The anatomy of a DQG certificate for the H₆²⁺ ring at 1.3 Å, (4e, 6o)

The 6 protons lie in order on a regular polygon with the side 1.3 Å. H is the Coulomb Hamiltonian of 4 electrons in all 6 orbitals of STO-6G, taken as natural orbitals of the lowest ¹Ag. This finite model is defined by its integrals in double precision, and its lower bounds say nothing about the continuum.

Orbitals (D2h labels; main atomic weights):
1 (ag): σ; H2/H3/H5/H6 1s 68%, H1/H4 1s 32%
2 (b₁u): σ; H2/H3/H5/H6 1s 51%, H1/H4 1s 49%
3 (b₂u): σ
4 (b₃g): σ*
5 (ag): σ*; H1/H4 1s 68%, H2/H3/H5/H6 1s 32%
6 (b₁u): σ*; H1/H4 1s 51%, H2/H3/H5/H6 1s 49%

The determinant Φ with occupations |220000⟩ lies at −1.8710 hartree. E is H's lowest singlet eigenvalue, in millihartree (mEh) from there, and −E will be called the correlation energy. Which spin and symmetry blocks of the D, Q and G conditions carry the lower bound, and which squares hold its slack?

Energy bounds are rounded outwards (lower ones down, upper ones up). The gaps and percentages that follow come from the printed numbers, except the channels' shares in Φ and Ψ, which are rounded to add up to 100%.

⟨H⟩ is linear in the one- and two-electron density matrices (the moments), so its minimum under conditions that every state obeys is a lower bound, here certified in interval arithmetic. The minimizing moments are called the optimum. With annihilators a, occupations n = a†a and their total N, ⟨B†B⟩ ≥ 0 for any linear combination B of monomials aa (D), a†a† (Q) or a†a (G). For aaa (T1) or a†aa (T2), the three-electron terms cancel in ⟨B†B + BB†⟩ ≥ 0. T2′ is ⟨B†B + CC†⟩ ≥ 0, where C is of type a†aa and B adds single annihilators to it. The moments are spin-invariant, and obey the sum rules ⟨X(N − 4)⟩ = ⟨XS_z⟩ = 0 for X = 1 or a†a. So the 4 electrons form 3 singlet and 3 triplet pairs, and the 8 holes 10 and 18. The singlet operators are P(p,q) = (a_p↑a_q↓ + a_q↑a_p↓)/√2, P(p,p) = a_p↑a_p↓ and C(p,q) = (a†_p↑a_q↑ + a†_p↓a_q↓)/√2, and the triplets are represented by R(p,q) = a_p↑a_q↑ and M(p,q) = a†_p↑a_q↓. Each condition thus splits into a singlet and a triplet channel, which are matrices with a row for each operator.

Full CI (33 ¹Ag functions) gives a state Ψ with the leading weights |220000⟩ 0.462, |202000⟩ 0.432, |111100⟩ 0.081, |020200⟩ 0.0074, |002200⟩ 0.0051, |110011⟩ 0.0034 and occupations 1.878, 1.029, 0.963, 0.110, 0.015, 0.007. With such a weight, Φ may lie well above the Hartree–Fock determinant, which would make relative gaps look smaller. Another singlet has practically the same energy, so an optimum may resemble a mixture of states more than Ψ. Ψ proves E ≤ −162.16 and is numerically exact, so a lower bound's gap to that is its own slack. DQG gives E ≥ −194.3 in 0.03 s, a gap of 32.14 mEh, or 20% of the correlation energy.

The multipliers found write H − L = Σ w B†B, with L the bound and w ≥ 0 in mEh, up to the sum rules and the spin average. So in Φ the squares add up to −L = 194.3 mEh. These are the largest, with the leading terms of each normalized B (all such details are uncertified).
block | terms of B that annihilate Φ | its other terms | w | ⟨B†B⟩ in Φ | product
G singlet B₂u | 0.60 C(1,3) + 0.45 C(2,4) + 0.45 C(3,5) + … | 0.22 C(3,1) + 0.21 C(4,2) | 479 | 0.094 | 45.0
D singlet Ag | 0.61 P(6,6) + 0.50 P(4,4) + 0.50 P(5,5) + … | 0.23 P(2,2) + 0.15 P(1,1) | 514 | 0.076 | 39.1
D singlet B₁u | 0.81 P(5,6) − 0.43 P(3,4) + 0.30 P(2,5) + … | −0.27 P(1,2) | 538 | 0.072 | 38.7
Q singlet Ag | 0.81 P†(1,1) + 0.39 P†(2,2) + … | 0.40 P†(3,3) + 0.08 P†(5,5) + 0.08 P†(4,4) + … | 140 | 0.18 | 25.2
That is 76% of the sum.

In Ψ they add up to the gap, and the bound would be exact if every B annihilated Ψ. These are the largest there.
block | terms of B that annihilate Φ | its other terms | w | ⟨B†B⟩ in Ψ | product
G singlet B₂u | 0.60 C(1,3) + 0.45 C(2,4) + 0.45 C(3,5) + … | 0.22 C(3,1) + 0.21 C(4,2) | 479 | 0.016 | 7.66
G singlet B₁u | 0.59 C(1,2) + 0.45 C(3,4) − 0.44 C(2,5) + … | −0.09 C(5,2) + 0.04 C(6,1) | 479 | 0.0082 | 3.93
G singlet Ag | 0.86 C(1,5) − 0.46 C(2,6) + 0.13 C(3,3) + … | 0.12 C(5,1) − 0.09 C(6,2) − 0.03 C(2,2) + … | 152 | 0.018 | 2.74
G triplet B₁u | 0.65 M(3,4) + 0.64 M(2,5) − 0.37 M(1,6) + … | −0.10 M(5,2) + 0.05 M(6,1) | 208 | 0.011 | 2.29
That is 52% of the sum.

Each channel's share of those two sums, over all its squares before rounding, and the bound without it:
channel | rows | in Φ | in Ψ | E ≥ without it | factor on the gap
D singlet | 21 | 48% | 14% | −274.7 | ×3.50
D triplet | 15 | 4% | 12% | −208.4 | ×1.44
Q singlet | 21 | 15% | 14% | −200.9 | ×1.21
Q triplet | 15 | < 1% | < 1% | −194.3 | ×1.00
G singlet | 36 | 31% | 48% | −313.8 | ×4.72
G triplet | 36 | 2% | 12% | −201.6 | ×1.23

Without the G singlet, the optimum violates G, for example on orbitals 1, 3 [σ] and 5 [σ*]. Take B₁ = a†₃↓a₁↓, B₂ = a†₁↑a₃↑ and B₃ = a†₃↓a₅↓.
rounded mean of | Ψ | optimum
B₁†B₁ = n₁↓(1−n₃↓) = n₁↓ − n₁↓n₃↓ | 0.502 | 0.387
B₂†B₂ = (1−n₁↑)n₃↑ = n₃↑ − n₁↑n₃↑ | 0.045 | 0.109
B₃†B₃ = (1−n₃↓)n₅↓ = n₅↓ − n₃↓n₅↓ | 0.005 | 0.071
B₁†B₂ = a†₁↓a₃↓a†₁↑a₃↑ = a†₁↑a†₁↓a₃↓a₃↑ | 0.002 | −0.137
B₁†B₃ = (1 − n₃↓)a†₁↓a₅↓ | 0.006 | −0.103
B₂†B₃ = a†₃↑a₁↑a†₃↓a₅↓ = a†₃↑a†₃↓a₅↓a₁↑ | 0.000 | −0.066
For B = B₁ + 2B₂ + 2B₃, the last column gives ⟨B†B⟩ = 0.387 + 4×0.109 + 4×0.071 − 4×0.137 − 4×0.103 − 8×0.066 = −0.381, against 0.734 in Ψ.

Without the D singlet, the optimum violates D, for example on orbitals 2, 3 [σ] and 6 [σ*]. Take B₁ = a₂↓a₂↑, B₂ = a₃↓a₃↑ and B₃ = a₆↓a₆↑.
rounded mean of | Ψ | optimum
B₁†B₁ = n₂↑n₂↓ | 0.471 | 0.215
B₂†B₂ = n₃↑n₃↓ | 0.440 | 0.213
B₃†B₃ = n₆↑n₆↓ | 0.001 | 0.021
B₁†B₂ = a†₂↑a†₂↓a₃↓a₃↑ | −0.454 | −0.223
B₁†B₃ = a†₂↑a†₂↓a₆↓a₆↑ | −0.015 | −0.063
B₂†B₃ = a†₃↑a†₃↓a₆↓a₆↑ | 0.015 | −0.059
For B = B₁ + B₂ + B₃, the last column gives ⟨B†B⟩ = 0.215 + 0.213 + 0.021 − 2×0.223 − 2×0.063 − 2×0.059 = −0.241, against 0.004 in Ψ.

Without the D triplet, the optimum violates D, for example on orbitals 3 [σ] and 4 [σ*]. For B = a₄↑a₃↑, B†B = n₃↑n₄↑ has the mean 0.015 in Ψ, but −0.017 in that optimum.

Without the G triplet, the optimum violates G, for example on orbitals 2, 3 [σ] and 4, 5 [σ*]. Take B₁ = a†₂↑a₄↓ and B₂ = a†₃↑a₅↓.
rounded mean of | Ψ | optimum
B₁†B₁ = (1−n₂↑)n₄↓ = n₄↓ − n₂↑n₄↓ | 0.011 | 0.013
B₂†B₂ = (1−n₃↑)n₅↓ = n₅↓ − n₃↑n₅↓ | 0.005 | 0.012
B₁†B₂ = a†₄↓a₂↑a†₃↑a₅↓ = −a†₃↑a†₄↓a₅↓a₂↑ | 0.001 | 0.018
In the last column the cross term's size exceeds the Cauchy–Schwarz limit √(0.013×0.012) = 0.012. For B = B₁ − B₂, ⟨B†B⟩ = 0.013 + 0.012 − 2×0.018 = −0.011, against 0.014 in Ψ.

Without the Q singlet, the optimum violates Q, for example on orbitals 1, 2, 3 [σ]. Take B₁ = a†₂↑a†₂↓, B₂ = a†₃↑a†₃↓ and B₃ = a†₁↑a†₁↓.
rounded mean of | Ψ | optimum
B₁†B₁ = (1−n₂↑)(1−n₂↓) = 1 − n₂↑ − n₂↓ + n₂↑n₂↓ | 0.443 | 0.281
B₂†B₂ = (1−n₃↑)(1−n₃↓) = 1 − n₃↑ − n₃↓ + n₃↑n₃↓ | 0.477 | 0.242
B₃†B₃ = (1−n₁↑)(1−n₁↓) = 1 − n₁↑ − n₁↓ + n₁↑n₁↓ | 0.018 | 0.077
B₁†B₂ = a₂↓a₂↑a†₃↑a†₃↓ = a†₃↑a†₃↓a₂↓a₂↑ | −0.454 | −0.230
B₁†B₃ = a₂↓a₂↑a†₁↑a†₁↓ = a†₁↑a†₁↓a₂↓a₂↑ | −0.002 | −0.096
B₂†B₃ = a₃↓a₃↑a†₁↑a†₁↓ = a†₁↑a†₁↓a₃↓a₃↑ | 0.002 | −0.098
For B = B₁ + B₂ + B₃, the last column gives ⟨B†B⟩ = 0.281 + 0.242 + 0.077 − 2×0.230 − 2×0.096 − 2×0.098 = −0.248, against 0.030 in Ψ.

Dropping a single symmetry block of G gives these lower bounds, and factors on the gap.
symmetry | rows | singlet | triplet
Ag | 10 | −199.2 (×1.15) | −196.3 (×1.06)
B₃g | 8 | −199.2 (×1.15) | −196.4 (×1.07)
B₁u | 10 | −259.3 (×3.02) | −196.4 (×1.07)
B₂u | 8 | −261.6 (×3.09) | −194.5 (×1.01)

Adding three-index channels to DQG, one at a time:
added | rows | E ≥ | gap closed | seconds
T1 doublet | 70 | −183.8 | 33% | 0.04
T1 quartet | 20 | −194.3 | 0% | 0.03
T2′ doublet | 222 | −171.77 | 70% | 0.1
T2′ quartet | 90 | −184.1 | 32% | 0.04
all four | 402 | −170.38 | 74% | 0.2